Searching for the best lower bound from a fixed number of operators: one C–N σ bond and one N–N σ bond of methylhydrazine with its C–N2 bond stretched to 2.15 Å

Methylhydrazine (CH₆N₂, SMILES CNN, with its heavy atoms numbered from the left), with its C–N2 bond stretched from 1.45 to 2.15 Å. Bond lengths in Å: N2–N3 1.42. We keep 4 electrons in 4 localized RHF/cc-pVDZ orbitals, and freeze the other 22. Filled in the mean field: 1 = σ(N2–N3), 2 = σ(C–N2). Empty: 3 = σ*(C–N2), 4 = σ*(N2–N3).

Let a_p and b_p remove an up and a down electron from orbital p, and E_pq = a_p†a_q + b_p†b_q. Then H = Σ h_pq E_pq + ½ Σ (pq|rs) (E_pq E_rs − δ_qr E_ps) is defined by these rounded integrals, with h_pq = h_qp and (pq|rs) = (qp|rs) = (rs|pq). Any others are set to zero. That can drop small repulsion integrals, apart from their mean field, which we add to h. With that and the rounding, this H is only a model of the active space. Energies are in millihartree.
h11 = −2378, h22 = −1726, h33 = −1397, h44 = −1410, h12 = −111, h13 = 3, h14 = −166, h23 = 313, h24 = −43, h34 = 27
(11|11) = 763, (11|22) = 393, (11|33) = 393, (11|44) = 700, (22|22) = 515, (22|33) = 497, (22|44) = 396, (33|33) = 521, (33|44) = 403, (44|44) = 703
(12|12) = 18, (13|13) = 17, (14|14) = 187, (23|23) = 170, (24|24) = 16, (34|34) = 21
(11|12) = 20, (11|13) = 20, (11|14) = 3, (11|23) = −141, (11|24) = 28, (11|34) = −2, (22|12) = 20, (22|13) = −21, (22|14) = 88, (22|23) = −44, (22|24) = 3, (22|34) = 2, (33|12) = 11, (33|13) = −16, (33|14) = 87, (33|23) = −20, (33|34) = 7, (44|12) = 13, (44|13) = 21, (44|14) = 4, (44|23) = −149, (44|24) = 20, (44|34) = 5
(12|13) = −13, (12|14) = 16, (12|23) = −18, (12|24) = 14, (12|34) = −14, (13|14) = −10, (13|23) = −8, (13|24) = −11, (13|34) = 14, (14|23) = −57, (14|24) = −6, (14|34) = 17, (23|24) = −6, (23|34) = −10, (24|34) = −16

E₀ is the lowest energy of this finite-basis H for 4 electrons with total spin 0. ⟨H⟩ is linear in the moments γ_pq = ⟨E_pq⟩ and Γ(pq|rs) = ⟨E_pq E_rs⟩ − δ_qr γ_ps, the spin-free one- and two-electron reduced density matrices (RDMs). As H is real, we can take the state to be real, with γ_pq = γ_qp and Γ(pq|rs) = Γ(rs|pq) = Γ(qp|sr). Minimizing ⟨H⟩ over all values of the moments that meet a chosen set of necessary conditions is a semidefinite program, and gives a lower bound (the variational 2-RDM method, or bootstrap).

Our operators are the excitations E_pq, the triplet excitations M_pq = √6 b_p†a_q, the singlet pairs S_pq = b_q a_p + b_p a_q, the triplet pairs T_pq = √6 a_q a_p, the hole pairs S† and T†, and c_p = √2 a_p and c†. The square roots only clear fractions. Averaging a state over all directions of its spin leaves γ and Γ unchanged, so we always do so, for trial states too. Then γ and Γ determine the averages of our operators' products, through ⟨a_p†a_q⟩ = γ_pq/2, ⟨a_p†b_r†b_s a_q⟩ = [2Γ(pq|rs) + Γ(ps|rq)]/6 and ⟨a_p†a_r†a_s a_q⟩ = [Γ(pq|rs) − Γ(ps|rq)]/6, and the same with a and b exchanged.

The N-representability conditions that we impose are:
- Sum rules, two for the number of electrons and one for the total spin: Σ γ_pp = 4, Σ_r Γ(pq|rr) = 3γ_pq and Σ_r Γ(pr|rq) = 0.
- The square O†O has ⟨O†O⟩ ≥ 0 for every real combination O of the operators in a chosen basis, so that their moment matrix ⟨A†B⟩ is positive semidefinite. It has a block for each type of operator, and the constant 1 counts as type E. Complete blocks give the P (S, T), Q (S†, T†) and G (E, M) conditions.

For a cubic operator O, the three-body terms cancel in the anticommutator {O†, O} = O†O + OO†, which we take as its square. So ⟨{O†, O}⟩ ≥ 0 is one more condition on the same moments (Erdahl). Cubic operators in the basis get blocks of their own, with entries ⟨{A†, B}⟩. The blocks Ec and Ma hold the products E_pq c_r (spin 1/2) and M_pq a_r (spin 3/2), and if complete they give the T2 condition. Sc and Ta hold S_pq c_r (spin 1/2) and T_pq a_r (spin 3/2), and give T1. Not all are independent, as S_pq c_r + S_qr c_p + S_rp c_q = 0.

This H is small enough to diagonalize, so we do that first. To make a trial state, we take the main kets of the exact lowest state, and optimize and round their amplitudes. This trial state, which we don't normalize, gives an upper bound. In its kets, pq creates the singlet pair a_p†b_q† + a_q†b_p†, and pp creates a_p†b_p†.
ψ = 1000|11 22⟩ − 240|11 33⟩ − 97|22 44⟩ + 25|33 44⟩ − 19|12 33⟩ − 14|12 34⟩ + 14|14 23⟩ + 12|11 34⟩ + 10|11 23⟩ − 8|22 33⟩ − 7|11 44⟩ + 7|22 34⟩ − 6|12 44⟩ + 6|13 22⟩ − 5|11 24⟩ − 4|13 44⟩ + 4|24 33⟩
Its energy is U ≈ −5458.590, and its correlation energy, counted from its first ket, is 65. The orbitals hold 1.98, 1.89, 0.11 and 0.02 electrons. By the gap we mean U minus the lower bound, and by a gain or loss a rise or fall of the lower bound. We also use E₀ to judge our progress and decide when to stop.

We start with every linear and quadratic operator in the basis. The bound is then −5459.897.

We may add 11 operators, and want the smallest gap. We first choose them greedily. At each step we look for single operators or small groups that would rule out the current minimizer, and shortlist them, mainly by cheap estimates that use ψ. We try each candidate by solving again, and keep the one that raises the bound most per operator. Those that we show or work through are picked afterwards: the winner, and a sample that favours large gains and violations. Choices are made before rounding, and ties or very near ties are broken arbitrarily. Gains, losses and computed bounds follow from the rounded gaps, so a very small gain or loss shows as zero. Moments, matrix entries, weights and other diagnostics are each rounded from unrounded values, so they can disagree in the last digits, or show as zero when small. Numbers are computed in floating point unless they are called proved. Proved bounds are rounded outwards, and the windows between them come from the printed numbers, as do percentages. By the minimizer we mean the optimal moments, taken near their analytic centre if they aren't unique.

Step 1. The gap is 1.307. We try 23 candidates, and show 8.
(a) The minimizer has Γ(44|44) = 0.0206 (0.0190 in ψ) and Γ(12|34) = 0.036 (0.026 in ψ; coefficient −28 in ⟨H⟩, counting every term with this moment). For A = M41a4, B = M42a3 and C = M32a4,
⟨{A†, A}⟩ = 3γ44 − Γ(11|44) − 2Γ(14|41) − 3Γ(44|44) = 0.0008
⟨{A†, B}⟩ = Γ(12|43) − Γ(13|42) = −0.0002, ⟨{B†, B}⟩ = 3γ44 + Γ(22|33) − 2Γ(22|44) − Γ(23|32) − Γ(24|42) − 2Γ(33|44) − Γ(34|43) = 0.003
⟨{A†, C}⟩ = −2Γ(12|34) − Γ(14|32) = −0.041, ⟨{B†, C}⟩ = −3Γ(34|34) = −0.023, ⟨{C†, C}⟩ = 3γ33 − 2Γ(22|33) + Γ(22|44) − Γ(23|32) − Γ(24|42) − 2Γ(33|44) − Γ(34|43) = 0.37
So O = A + 0.4B + 0.1C has ⟨{O†, O}⟩ = −0.0052, against 0.0015 in ψ.
Adding M32a4, M41a4 and M42a3 gains 0.268, though none of them helps alone.
(b) The minimizer has Γ(22|44) = 0.0349 (0.0377 in ψ) and γ44 = 0.0227 (0.0216 in ψ). For A = S24c3,
⟨{A†, A}⟩ = 4 − 2γ22 − 2γ33 − 2γ44 + Γ(22|33) + 2Γ(22|44) + 2Γ(24|42) + Γ(33|44) = −0.0026
So O = A has ⟨{O†, O}⟩ = −0.0026, against 0.00085 in ψ.
Adding S24c3 gains 0.074.
(c) The minimizer has Γ(33|33) = 0.1118 (0.1102 in ψ) and Γ(12|34) = 0.036 (0.026 in ψ; coefficient −28 in ⟨H⟩). For A = M32a3, B = M31a4 and C = M41a3,
⟨{A†, A}⟩ = 3γ33 − Γ(22|33) − 2Γ(23|32) − 3Γ(33|33) = 0.0008
⟨{A†, B}⟩ = Γ(12|43) − Γ(13|42) = −0.0002, ⟨{B†, B}⟩ = 3γ33 − 2Γ(11|33) + Γ(11|44) − Γ(13|31) − Γ(14|41) − 2Γ(33|44) − Γ(34|43) = 0.003
⟨{A†, C}⟩ = −2Γ(12|34) − Γ(14|32) = −0.041, ⟨{B†, C}⟩ = −3Γ(34|34) = −0.023, ⟨{C†, C}⟩ = 3γ44 + Γ(11|33) − 2Γ(11|44) − Γ(13|31) − Γ(14|41) − 2Γ(33|44) − Γ(34|43) = 0.37
So O = A + 0.5B + 0.1C has ⟨{O†, O}⟩ = −0.0055, against 0.0015 in ψ.
Adding M31a4, M32a3 and M41a3 gains 0.304, though none of them helps alone.
Gains from other candidates: E24c1 → 0.026; S11c3, S22c3 and S24c1 → 0.197; S13c4 → 0.065; S13c4 and S33c2 → 0.132; S22c3 and S24c1 → 0.148.
We keep M31a4, M32a3 and M41a3.

The dual solution is a certificate: it writes ⟨H⟩ as the bound plus nonnegative terms, such as weighted squares. A term's slack is its value in ψ, so the slacks add up to the gap and show where the bound, or ψ, falls short. In a tight certificate, an operator's square can therefore have a large weight only if the operator nearly annihilates ψ. A certificate's split into squares isn't unique, so squares that we quote in different places can come from different splits.

Step 2. The gap is 1.003. We try 29 candidates, and show 7.
Terms with most slack, taking at most one from each block: the square of E23 + 0.8 E33 + 0.76 E22 − 1.58 + … with weight 187 has 0.22; the square of M32a3 + 0.48 M31a4 + 0.11 M41a3 with weight 88 has 0.14; the square of M22 + 0.49 M11 + 0.43 M33 − 0.34 M14 + … with weight 42 has 0.11.
(a) The minimizer has Γ(33|44) = 0.0083 (0.0050 in ψ) and Γ(13|13) = −0.031 (−0.015 in ψ; coefficient 17 in ⟨H⟩). For A = M31a4, B = M32a3 and C = M13a4,
⟨{A†, A}⟩ = 3γ33 − 2Γ(11|33) + Γ(11|44) − Γ(13|31) − Γ(14|41) − 2Γ(33|44) − Γ(34|43) = 0.0016
⟨{A†, B}⟩ = Γ(12|43) − Γ(13|42) = 0.0001, ⟨{B†, B}⟩ = 3γ33 − Γ(22|33) − 2Γ(23|32) − 3Γ(33|33) = 0.0040
⟨{A†, C}⟩ = −3Γ(13|13) = 0.094, ⟨{B†, C}⟩ = 2Γ(13|24) + Γ(14|23) = 0.116, ⟨{C†, C}⟩ = 3γ11 − 2Γ(11|33) − 2Γ(11|44) − Γ(13|31) − Γ(14|41) + Γ(33|44) − Γ(34|43) = 5.60
So O = A + 0.7B − 0.03C has ⟨{O†, O}⟩ = −0.0018, against 0.0036 in ψ.
Adding M13a4 gains 0.134.
(b) The minimizer has Γ(33|33) = 0.1116 (0.1102 in ψ) and Γ(12|34) = 0.034 (0.026 in ψ; coefficient −28 in ⟨H⟩). For A = M32a3, B = M31a4, C = M41a3 and D = M31a2,
⟨{A†, A}⟩ = 3γ33 − Γ(22|33) − 2Γ(23|32) − 3Γ(33|33) = 0.0040
⟨{A†, B}⟩ = Γ(12|43) − Γ(13|42) = 0.00009, ⟨{B†, B}⟩ = 3γ33 − 2Γ(11|33) + Γ(11|44) − Γ(13|31) − Γ(14|41) − 2Γ(33|44) − Γ(34|43) = 0.0016
⟨{A†, C}⟩ = −2Γ(12|34) − Γ(14|32) = −0.0370, ⟨{B†, C}⟩ = −3Γ(34|34) = −0.0077, ⟨{C†, C}⟩ = 3γ44 + Γ(11|33) − 2Γ(11|44) − Γ(13|31) − Γ(14|41) − 2Γ(33|44) − Γ(34|43) = 0.37
⟨{A†, D}⟩ = Γ(12|23) − Γ(13|22) + 3Γ(13|33) = −0.061, ⟨{B†, D}⟩ = Γ(11|24) − Γ(12|41) − Γ(23|34) − 2Γ(24|33) = −0.047, ⟨{C†, D}⟩ = −3Γ(23|43) = −0.01, ⟨{D†, D}⟩ = 3γ33 + Γ(11|22) − 2Γ(11|33) − Γ(12|21) − Γ(13|31) − 2Γ(22|33) − Γ(23|32) = 5.60
So O = A + 0.6B + 0.1C + 0.02D has ⟨{O†, O}⟩ = −0.0013, against 0.0017 in ψ.
Adding M31a2 gains 0.068.
Gains from other candidates: M11a2 → 0.020; M11a3 → 0.019; M11a4 → 0.037; M23a4 and M42a4 → 0.067; S24c1 → 0.054.
We keep M13a4, which takes two electrons from σ*(C–N2) and σ*(N2–N3) and puts one into σ(N2–N3).

In tables, O combines the new operators, and perhaps some already in the basis, so that its square has a negative average at the minimizer.

Step 3. The gap is 0.869. We try 27 candidates, and show 8.
The minimizer has Γ(33|44) = 0.0074 (0.0050 in ψ). For A = M21a2 and B = M31a4,
⟨{A†, A}⟩ = 3γ22 − Γ(11|22) − 2Γ(12|21) − 3Γ(22|22) = 0.0005
⟨{A†, B}⟩ = −Γ(22|34) − 2Γ(23|42) = 0.0018, ⟨{B†, B}⟩ = 3γ33 − 2Γ(11|33) + Γ(11|44) − Γ(13|31) − Γ(14|41) − 2Γ(33|44) − Γ(34|43) = 0.0016
So O = A − 0.8B has ⟨{O†, O}⟩ = −0.0014, against 0.0029 in ψ.
Adding M21a2 gains 0.019.
Other candidates:
add | O | ⟨{O†, O}⟩ | in ψ | gain
M11a3 | M32a3 + 0.7 M31a4 − 0.3 M11a3 + 0.1 M41a3 − 0.01 M13a4 | −0.0013 | 0.0017 | 0.022
M21a3 | M32a3 + 0.9 M31a4 + 0.1 M21a3 + 0.1 M41a3 | −0.0020 | 0.0020 | 0.119
M21a3, M33a4 | M31a4 + M33a4 + 0.1 M21a3 − 0.02 M13a4 | −0.0050 | 0.0020 | 0.155
M23a4, M42a4 | M31a4 + 0.9 M42a4 − 0.1 M41a3 + 0.03 M23a4 | −0.0077 | 0.0020 | 0.074
M42a3 | M32a3 + 0.5 M31a4 + 0.3 M42a3 + 0.06 M41a3 − 0.017 M13a4 | −0.00017 | 0.0010 | 0.002
M42a4 | M31a4 + M42a4 − 0.1 M41a3 | −0.0026 | 0.0077 | 0.019
S24c3 | S24c3 | −0.0025 | 0.00085 | 0.040
We keep M21a3, which takes two electrons from σ(N2–N3) and σ*(C–N2) and puts one into σ(C–N2). The new certificate has M21a3 in the square of M32a3 + 0.68 M31a4 + 0.09 M41a3 + 0.04 M21a3 + …, with weight 93, and its cross terms with M21a3 supply −23 of the coefficient −36 of Γ(12|32) in ⟨H⟩.

Step 4. The gap is 0.750. We try 26 candidates, and show 9.
Terms with most slack: the square of E23 + 0.64 E33 + 0.61 E22 − 1.28 + … with weight 207 has 0.21; the square of M22 + 0.52 M11 + 0.4 M33 + 0.29 M14 + … with weight 22 has 0.06.
The minimizer has Γ(33|44) = 0.0083 (0.0050 in ψ) and Γ(13|33) = 0.0013 (0.0001 in ψ; coefficient −32 in ⟨H⟩). For A = M31a4, B = M33a4 and C = M21a3,
⟨{A†, A}⟩ = 3γ33 − 2Γ(11|33) + Γ(11|44) − Γ(13|31) − Γ(14|41) − 2Γ(33|44) − Γ(34|43) = 0.0010
⟨{A†, B}⟩ = −3Γ(13|33) + Γ(13|44) − Γ(14|43) = −0.0033, ⟨{B†, B}⟩ = 3γ33 − 3Γ(33|33) − Γ(33|44) − 2Γ(34|43) = 0.0034
⟨{A†, C}⟩ = −3Γ(23|43) = −0.010, ⟨{B†, C}⟩ = Γ(12|34) + 2Γ(14|32) = −0.027, ⟨{C†, C}⟩ = 3γ22 − 2Γ(11|22) + Γ(11|33) − Γ(12|21) − Γ(13|31) − 2Γ(22|33) − Γ(23|32) = 0.37
So O = A + 0.9B + 0.1C has ⟨{O†, O}⟩ = −0.0053, against 0.0029 in ψ.
Adding M33a4 gains 0.036.
Other candidates:
add | O | ⟨{O†, O}⟩ | in ψ | gain
M11a2 | M31a4 + 0.7 M11a2 | −0.0025 | 0.0030 | 0.029
M22a4 | M22a4 − M31a4 − 0.2 M21a3 | −0.0040 | 0.0062 | 0.020
M23a4 | M31a4 + 0.02 M23a4 | −0.0014 | 0.0011 | 0.093
M23a4, M32a4, M42a4 | M31a4 + M42a4 − 0.2 M32a4 − 0.2 M41a3 + 0.1 M23a4 | −0.013 | 0.0062 | 0.220
M42a4 | M31a4 + M42a4 − 0.2 M41a3 | −0.0051 | 0.012 | 0.029
M43a4 | M43a4 − 0.9 M31a4 | −0.0019 | 0.0042 | 0.017
S24c1 | S24c1 | −0.0022 | 0.0010 | 0.032
S24c3 | S24c3 | −0.0028 | 0.00085 | 0.042
We keep M23a4, which takes two electrons from σ*(C–N2) and σ*(N2–N3) and puts one into σ(C–N2). To see why M31a4 and M23a4 go together, note that (M31a4)†|12 33⟩ = (M23a4)†|11 22⟩. These kets have amplitudes −19 and 1000 in ψ, so they cancel in the adjoint of M31a4 + 0.019 M23a4. Its square averages to 0.0011 in ψ, against 0.0031 for M31a4 alone. The new certificate has M23a4 in the square of M31a4 − 0.58 M32a3 + 0.03 M23a4 + …, with weight 67, and its cross terms with M23a4 supply −11 of the coefficient −16 of Γ(13|23) in ⟨H⟩.

Step 5. The gap is 0.657. We try 24 candidates.
Slack in each block or other part of the certificate, leaving out any that rounds to zero: E 0.39, M 0.05, S 0.06, S† 0.03, T 0.03, T† 0.03, Ma 0.07.
As a check, we then solve for each operator not yet in block Ma, with these gains: M11a2 → 0.056; M11a3 → 0.014; M11a4 → 0.041; M12a3 → 0.029; M12a4 → 0.000; M21a2 → 0.005; M21a4 → 0.017; M22a3 → 0.021; M22a4 → 0.011; M31a2 → 0.002; M31a3 → 0.023; M32a4 → 0.075; M33a4 → 0.042; M41a2 → 0.000; M41a4 → 0.069; M42a3 → 0.005; M42a4 → 0.056; M43a4 → 0.024.
And for each not yet in block Sc: S11c2 → 0.000; S11c3 → 0.000; S11c4 → 0.000; S12c3 → 0.000; S12c4 → 0.000; S13c2 → 0.000; S13c4 → 0.000; S14c2 → 0.000; S14c3 → 0.000; S22c1 → 0.000; S22c3 → 0.000; S22c4 → 0.000; S23c1 → 0.000; S23c4 → 0.000; S24c1 → 0.003; S24c3 → 0.006; S33c1 → 0.000; S33c2 → 0.000; S33c4 → 0.000; S34c1 → 0.000; S34c2 → 0.000; S44c1 → 0.000; S44c2 → 0.000; S44c3 → 0.000.
The best of these is also the best of our candidates. We keep M32a4, which takes two electrons from σ(C–N2) and σ*(N2–N3) and puts one into σ*(C–N2). The new certificate has M32a4 in the square of M32a3 − 0.18 M31a4 + 0.08 M32a4 + 0.06 M41a3 + …, with weight 118, and its cross terms with M32a4 supply 6.6 of the coefficient 22 of Γ(12|33) in ⟨H⟩.

Steps 6 and 7, showing only what we keep:
step | gap | add | O | ⟨{O†, O}⟩ | in ψ | gain
6 | 0.582 | M21a2, M31a3, M42a3 | M21a2 − 0.5 M42a3 + 0.2 M31a3 | −0.0045 | 0.0015 | 0.245
7 | 0.337 | M21a4 | M21a2 − M21a4 − 0.5 M31a4 − 0.4 M42a3 | −0.0016 | 0.0013 | 0.048

With 11 operators added, the bound is −5458.879 and the gap is 0.289.

Later choices can make earlier ones redundant, so we next try swaps. We take out each of the added operators in turn, try up to 20 likely others in its place, and list the best of them. For up to seven rounds we make the best swap, unless it gains very little. After the first round, a table may show only the best swap and a random sample of the others.

Swap 1. The gap is 0.289.
Slack by part: E 0.181, M 0.014, S 0.024, S† 0.032, Ma 0.038.
take out | gap without it | put in | gap then
M13a4 | 0.407 | M11a2 | 0.333
M21a2 | 0.469 | M41a4 | 0.289
M21a3 | 0.509 | M31a2 | 0.283
M21a4 | 0.337 | M22a3 | 0.298
M23a4 | 0.444 | M11a2 | 0.298
M31a3 | 0.495 | M41a4 | 0.289
M31a4 | 0.460 | M22a3 | 0.359
M32a3 | 0.495 | M11a2 | 0.329
M32a4 | 0.476 | M11a2 | 0.388
M41a3 | 0.384 | M11a2 | 0.285
M42a3 | 0.336 | M11a2 | 0.276
Without M42a3, the minimizer has Γ(13|42) = 0.0012 (0.0003 in ψ; coefficient −22 in ⟨H⟩) and Γ(12|43) = 0.0014 (0.0003 in ψ; coefficient −28 in ⟨H⟩). For A = M31a4, B = M11a2 and C = M23a4,
⟨{A†, A}⟩ = 3γ33 − 2Γ(11|33) + Γ(11|44) − Γ(13|31) − Γ(14|41) − 2Γ(33|44) − Γ(34|43) = 0.0035
⟨{A†, B}⟩ = −Γ(12|43) − 2Γ(13|42) = −0.0038, ⟨{B†, B}⟩ = 3γ11 − 3Γ(11|11) − Γ(11|22) − 2Γ(12|21) = 0.0025
⟨{A†, C}⟩ = −3Γ(13|23) = −0.11, ⟨{B†, C}⟩ = 0, ⟨{C†, C}⟩ = 3γ22 − 2Γ(22|33) − 2Γ(22|44) − Γ(23|32) − Γ(24|42) + Γ(33|44) − Γ(34|43) = 5.60
So O = A + 0.9B + 0.02C has ⟨{O†, O}⟩ = −0.0035, against 0.0015 in ψ.
We swap M42a3 for M11a2.

Swap 2. The gap is 0.276.
Terms with most slack: the square of E14 + 0.25 E22 + 0.25 E33 − 0.5 + … with weight 443 has 0.11; the square of M32a3 − 0.6 M21a2 − 0.53 M31a4 − 0.48 M11a2 + … with weight 98 has 0.032; the square of S12† + 0.81 S22† + 0.67 S11† + 0.22 S14† + … with weight 43 has 0.026.
take out | gap without it | put in | gap then
M11a2 | 0.336 | M42a4 | 0.276
M13a4 | 0.393 | M42a3 | 0.333
M21a2 | 0.332 | M41a4 | 0.276
M21a3 | 0.555 | M31a2 | 0.300
M21a4 | 0.341 | M22a3 | 0.296
M23a4 | 0.375 | M42a3 | 0.298
M31a3 | 0.406 | M41a4 | 0.276
M31a4 | 0.558 | M42a3 | 0.401
M32a3 | 0.359 | M42a4 | 0.276
M32a4 | 0.434 | M33a4 | 0.354
M41a3 | 0.362 | M42a3 | 0.285
These swaps would gain very little, if anything, so we stop.

A greedy search favours the blocks that it has already opened. So for each block that lacks more than 4 operators at the start, we also try filling it first, and using the others only once it stops gaining. In both stages we undo any last steps that gain little per operator. These are the operators picked, with the gap after each:
Block Ec first: E41c3 and E42c3 → 1.254; E21c1, E31c4, E34c1 and E42c4 → 1.174; E44c2 → 1.080; E11c4 → 1.038; E34c2 → 0.998; E24c4 → 0.941; E33c1 → 0.886.
Block Ma first: we end with the same operators as the greedy search.
Block Sc first: S11c3, S12c4, S22c3, S24c1 and S33c1 → 0.914; S33c4 → 0.734; S44c3 → 0.589; S22c4 and S23c1 → 0.381; S13c4 → 0.303; S23c4 → 0.256.
We also try a beam search, with a tighter shortlist. It extends each basis by only its most promising candidates, and keeps the best four such bases of each size, counting those with equal gaps as one. It picks these, with the gap after each: M31a4, M32a3 and M41a3 → 1.003; M13a4 → 0.869; M21a3 → 0.750; M23a4 → 0.657; M11a2 → 0.601; M31a3 → 0.508; M32a4 → 0.411; M21a4 → 0.332; M21a2 → 0.276.

We can also work downwards, by completing blocks and then repeatedly dropping the new operators that the certificate needs least, until few enough are left:
blocks completed | new operators | gap with them all | left after pruning | gap
Ec | 64 | 0.024 | E14c3, E21c1, E23c4, E24c3, E24c4, E31c3, E32c3, E33c1, E33c2, E34c1, E42c3 | 0.813
Ma | 24 | 0.094 | M11a3, M12a4, M13a4, M21a2, M21a4, M23a4, M31a2, M31a4, M33a4, M41a2, M41a4 | 0.391
Sc | 24 | 0.094 | S11c2, S11c3, S13c2, S14c2, S22c1, S22c3, S22c4, S23c1, S24c3, S33c4, S44c3 | 0.317
all | 116 | 0.022 | E11c3, E21c4, E22c4, E23c2, E24c2, E31c2, E31c3, E32c2, E33c1, E34c4, E44c3 | 1.155

The best choice that we kept is S11c3, S12c4, S13c4, S22c3, S22c4, S23c1, S23c4, S24c1, S33c1, S33c4 and S44c3, with a gap of 0.256 against the greedy 0.289. It has 0 operators in common with the greedy choice.

Completing every cubic block would leave a gap of 0.022.

The sum-of-squares certificate for the conditions that we chose, rounded to rational numbers and verified in exact arithmetic, proves E₀ ≥ −5458.846. These are some of its main squares:
weight | operator | slack
399 | E14 − 0.24 E23 + 0.18 E22 − 0.33 + … | 0.123
105 | S22† + 0.25 S12† + 0.23 S33† − 0.07 S13† + … | 0.008
137 | S12c4 + 0.43 S23c1 − 0.07 S11c3 − 0.05 S22c3 + … | 0.012
118 | S24c1 + 0.52 S13c4 + 0.33 S23c1 + 0.13 S23c4 + … | 0.003
99 | S22c3 + 0.07 S22c4 + 0.05 S23c4 + 0.05 S13c4 + … | 0.009
70 | S23c1 + 0.23 S22c4 − 0.15 S13c4 + 0.11 S23c4 + … | 0.023
Note that S22†|11 33⟩ = S33†|11 22⟩. These kets have amplitudes −240 and 1000 in ψ, so they cancel in S22† + 0.24 S33†. Its square averages to 0.0014 in ψ, against 0.22 for S22† alone.
Since S22c3 takes an electron from the nearly empty σ*(C–N2), and its adjoint puts an electron into the nearly full σ(C–N2), both nearly annihilate ψ, and its square averages to only 0.0027 there.
Since S23c1 takes an electron from the nearly empty σ*(C–N2), and its adjoint puts an electron into the nearly full σ(N2–N3), both nearly annihilate ψ, and its square averages to only 0.0082 there.

With the trial state, we have proved −5458.846 ≤ E₀ ≤ −5458.589, a window of 0.257, or 0.40% of ψ's correlation energy. Our earlier diagonalization gave E₀ ≈ −5458.612, so the lower bound is off by 0.234 and the upper by 0.023.